Bounds on the lowest ²Σ⁺ and ⁴Σ⁺ levels of CH₂⁵⁺ (line, R = 1.5 bohr)

Three electrons move in the continuum around fixed nuclei: C, H(1) and H(2) lie on a line in that order, with spacing R, where R = 1.5. In atomic units Ĥ = h₁ + h₂ + h₃ + 1/r₁₂ + 1/r₁₃ + 1/r₂₃, with h = −∇²/2 − 6/r_C − 1/r_H(1) − 1/r_H(2). Energies omit the nuclear repulsion, 1/1.5 + 6/1.5 + 6/3 ≈ 6.667. The point group is C∞v, of whose rotations about the z axis only multiples of 45° are used to sort the states. In each of the sectors ²Σ⁺ (totally symmetric) and ⁴Σ⁺, the levels are E₀ ≤ E₁ ≤ …, with each multiplet counted once. Enclose E₀.

Bounds are rounded outwards (lower ones and ρ down, upper ones up). Percentage gaps come from the printed numbers.

The simplest bound unites the centres. With the hydrogen-like g_A = −∇²/2 − 8/r_A, h = (3/4)g_C + (1/8)g_H(1) + (1/8)g_H(2), so dropping the repulsion and filling each g's shells gives at least −72 for doublets (1s² 2s) and −48 for quartets (1s 2s 2p). The states of h below −1.42 are counted by the eigenvalues above 1 of its Birman–Schwinger kernel. Expanding that in 1950 Sturmians, with a bound on the rest, shows that eigenvalue number 33 is at most 0.983, so there are only 32: 12×σ + 6×π + 3×δ + φ. Gaussian orbitals |i⟩ approximate those, and 3×π + 6×σ + δ more allow for correlation. Bounds on their residuals prove h ≥ Σ eᵢ|i⟩⟨i| − 1.42(1 − P), where P projects on all 46. These are the main ones used below, with their radius about the centre of charge, their mean inverse distance from each kind of centre (which shows where they sit) and their e:

orbital | √⟨r²⟩ | ⟨1/r_C⟩ | ⟨1/r_H(1)⟩ | ⟨1/r_H(2)⟩ | e
1σ | 0.630 | 6.00 | 0.67 | 0.33 | −19.007
2σ | 0.833 | 1.40 | 1.10 | 0.43 | −5.904
1π | 1.04 | 1.51 | 0.64 | 0.33 | −5.458
3σ | 1.35 | 1.53 | 0.50 | 0.29 | −5.279
4σ | 1.5 | 0.78 | 1.35 | 0.74 | −3.826
5σ | 2.0 | 0.65 | 0.67 | 0.47 | −2.908
1δ | 1.8 | 0.71 | 0.52 | 0.32 | −2.809
1φ | 2.7 | 0.43 | 0.38 | 0.28 | −1.749

Without repulsion a configuration has its bare energy, the sum of its e. Bazley's projection restores part of the repulsion: by Cauchy–Schwarz, 1/r₁₂ is at least the operator that is (Q r₁₂ Q)⁻¹ on a set Q of orbital pairs and 0 elsewhere. One use of it is to split Ĥ into pairs, as half the sum of hᵢ + hⱼ + 2/rᵢⱼ. Each term is then above −22.842 (³Σ⁺) as a triplet and −31.501 (¹Σ⁺) as a singlet. That gives (3/4)(−22.842 − 31.501) ≥ −40.758 for doublets, which have on average 3/2 pairs of each kind, and (3/2)(−22.842) ≥ −34.263 for quartets, whose three pairs are all triplets. With the three projected repulsions kept together, a state with an electron outside P is only known to lie above the other two electrons' bound plus that electron's −1.42. That is a ceiling on the bounds, at −34.657 − 1.42 = −36.077 for doublets and −23.804 − 1.42 = −25.224 for quartets. With all pairs in Q, the sectors with the lowest bounds are:

sector | lowest configuration | bare | configurations | E₀ ≥
²Σ⁺ | (1σ)² 2σ | −19.007 − 19.007 − 5.904 = −43.918 | 4102 | −38.456
²Π | (1σ)² 1π | −19.007 − 19.007 − 5.458 = −43.472 | 5513 | −37.681
²Δ | (1σ)² 1δ | −19.007 − 19.007 − 2.809 = −40.823 | 3980 | −36.261
²Φ | (1σ)² 1φ | −19.007 − 19.007 − 1.749 = −39.763 | 2577 | ceiling
⁴Σ⁺ | 1σ 2σ 3σ | −19.007 − 5.904 − 5.279 = −30.190 | 1752 | −27.266
⁴Π | 1σ 2σ 1π | −19.007 − 5.904 − 5.458 = −30.369 | 2622 | −27.259
⁴Σ⁻ | 1σ (1π)² | −19.007 − 5.458 − 5.458 = −29.923 | 1188 | −26.548
⁴Δ | 1σ 2σ 1δ | −19.007 − 5.904 − 2.809 = −27.720 | 1850 | −25.462
⁴Φ | 1σ 1π 1δ | −19.007 − 5.458 − 2.809 = −27.274 | 1198 | ceiling

The next bare energies in ²Σ⁺ are (1σ)² 3σ at −43.293, (1σ)² 4σ at −41.840 and (1σ)² 5σ at −40.922. The next bare energies in ⁴Σ⁺ are 1σ 2σ 4σ at −28.737, 1σ 3σ 4σ at −28.112 and 1σ 2σ 5σ at −27.819. With Q limited to pairs of the lowest orbitals (65 s in all), the ceiling and the first two levels' bounds are:

orbitals | ²Σ⁺ ceiling | E₀ ≥ | E₁ ≥ | ⁴Σ⁺ ceiling | E₀ ≥ | E₁ ≥
2 | −36.660 | −40.520 | −39.146 | −25.886 | −29.204 | −28.114
4 | −36.654 | −40.514 | −39.138 | −25.707 | −29.204 | −28.114
5 | −36.608 | −39.104 | −39.015 | −25.343 | −27.750 | −27.502
8 | −36.598 | −39.085 | −38.336 | −25.311 | −27.476 | −26.800
13 | −36.594 | −39.069 | −38.327 | −25.306 | −27.464 | −26.520
18 | −36.574 | −39.034 | −38.275 | −25.289 | −27.419 | −26.482
32 | −36.563 | −39.017 | −38.253 | −25.283 | −27.402 | −26.468
39 | −36.478 | −38.897 | −38.114 | −25.253 | −27.329 | −26.419
46 | −36.077 | −38.456 | −37.656 | −25.224 | −27.266 | −26.366

For a normalized ψ of K symmetrized correlated Gaussians, λ = ⟨Ĥ⟩ is an upper bound and r = (Ĥ − λ)ψ is the residual. If λ < ρ ≤ E₁, then (Ĥ − E₀)(Ĥ − ρ) ≥ 0, which gives Temple's E₀ ≥ λ − ‖r‖²/(ρ − λ). Even with half its kinetic energy, h is certified to stay above −40. So with T the electrons' kinetic energy and any s > 0, Ĥ + c ≥ (T + s)/2 for c = 120 + s/2. Dividing the product by Ĥ + c discounts the residual's short wavelengths, and gives the weighted bound E₀ ≥ λ − μ(ρ + c)/(ρ − λ) for a certified μ ≥ 2⟨r|(T + s)⁻¹|r⟩. Both norms are rounded up far enough to cover the rounding of λ.

²Σ⁺ has ρ = −37.66, s = 50 and c = 145:

K | λ | ‖r‖² | μ | Temple's bound | weighted bound | seconds
4 | −37.888 | 399 | 0.377 | −1787.9 | −215.376 | 0.3
8 | −38.059 | 223 | 0.128 | −597.0 | −72.494 | 0.6
16 | −38.139 | 147 | 0.0626 | −345.1 | −52.168 | 1.0
32 | −38.173 | 122 | 0.0268 | −276.0 | −43.781 | 2.7
64 | −38.185 | 58.4 | 0.00551 | −149.5 | −39.312 | 9.5
128 | −38.187 | 26.8 | 0.00109 | −89.1 | −38.410 | 34
256 | −38.1883 | 17.1 | 0.000190 | −70.6 | −38.2270 | 130

In the last row ρ − λ = 0.5283, so the weighted bound subtracts 0.000190·107.34/0.5283 ≤ 0.0387.

⁴Σ⁺ has ρ = −26.366, s = 50 and c = 145:

K | λ | ‖r‖² | μ | Temple's bound | weighted bound | seconds
4 | −26.848 | 280 | 0.333 | −607.8 | −108.809 | 0.2
8 | −27.069 | 183 | 0.162 | −287.4 | −54.408 | 0.5
16 | −27.186 | 112 | 0.0586 | −163.8 | −35.664 | 1.3
32 | −27.223 | 74.4 | 0.0214 | −114.1 | −30.186 | 4.1
64 | −27.235 | 49.9 | 0.00584 | −84.7 | −28.033 | 12
128 | −27.238 | 27.9 | 0.00147 | −59.3 | −27.438 | 44
256 | −27.2389 | 15.5 | 0.000300 | −45.0 | −27.2797 | 170

In the last row ρ − λ = 0.8729, so the weighted bound subtracts 0.000300·118.634/0.8729 ≤ 0.0408.

Here are the lower bounds together. In brackets is each one's gap to the best upper bound, relative to the ionization energy (the ion's ground energy, from a separate trial function, less this level's upper bound: −34.408 + 38.188 = 3.780 for ²Σ⁺) and the mean electron repulsion (2.679 for ⁴Σ⁺).

method | ²Σ⁺ | ⁴Σ⁺
united centres | −72 (894%) | −48 (775%)
bare | −43.918 (152%) | −30.190 (110%)
pairs | −40.758 (68%) | −34.263 (262%)
Bazley, 46 orbitals | −38.456 (7.1%) | −27.266 (1.0%)
Temple | −70.6 (857%) | −45.0 (663%)
weighted | −38.2270 (1.0%) | −27.2797 (1.5%)
E₀ ∈ | [−38.2270, −38.1883] | [−27.266, −27.2389]

⁴Σ⁺ − ²Σ⁺ is in [10.9223, 10.9881], and the first row whose bound on ⁴Σ⁺ proves that order is "bare". Adding at least 6.666 for the centres puts ²Σ⁺ above −31.561, at least 1.286 above separated ground-state C⁴⁺ + H + H⁺ (at most −(6 − 5/16)² − 1/2 ≤ −32.847, by a screened 1s² trial function). The lowest doublet is ²Σ⁺, as the same methods give ²Π ≥ −37.681, ²Δ ≥ −36.261 and at least −36.077 in every other sector. With only ⁴Π ≥ −27.259 from Bazley's projection, this does not prove ⁴Σ⁺ to be the lowest quartet. The last trial functions have these means, which are not bounds (Σ runs over the electrons or their pairs, and equivalent centres are averaged):

state | kinetic energy | r₁₂ | Σ1/rᵢⱼ | Σ1/r_C | Σ1/r_H(1) | Σ1/r_H(2)
²Σ⁺ | 34.480 | 1.04 | 5.224 | 12.347 | 2.631 | 1.179
⁴Σ⁺ | 23.834 | 1.41 | 2.679 | 8.375 | 2.406 | 1.095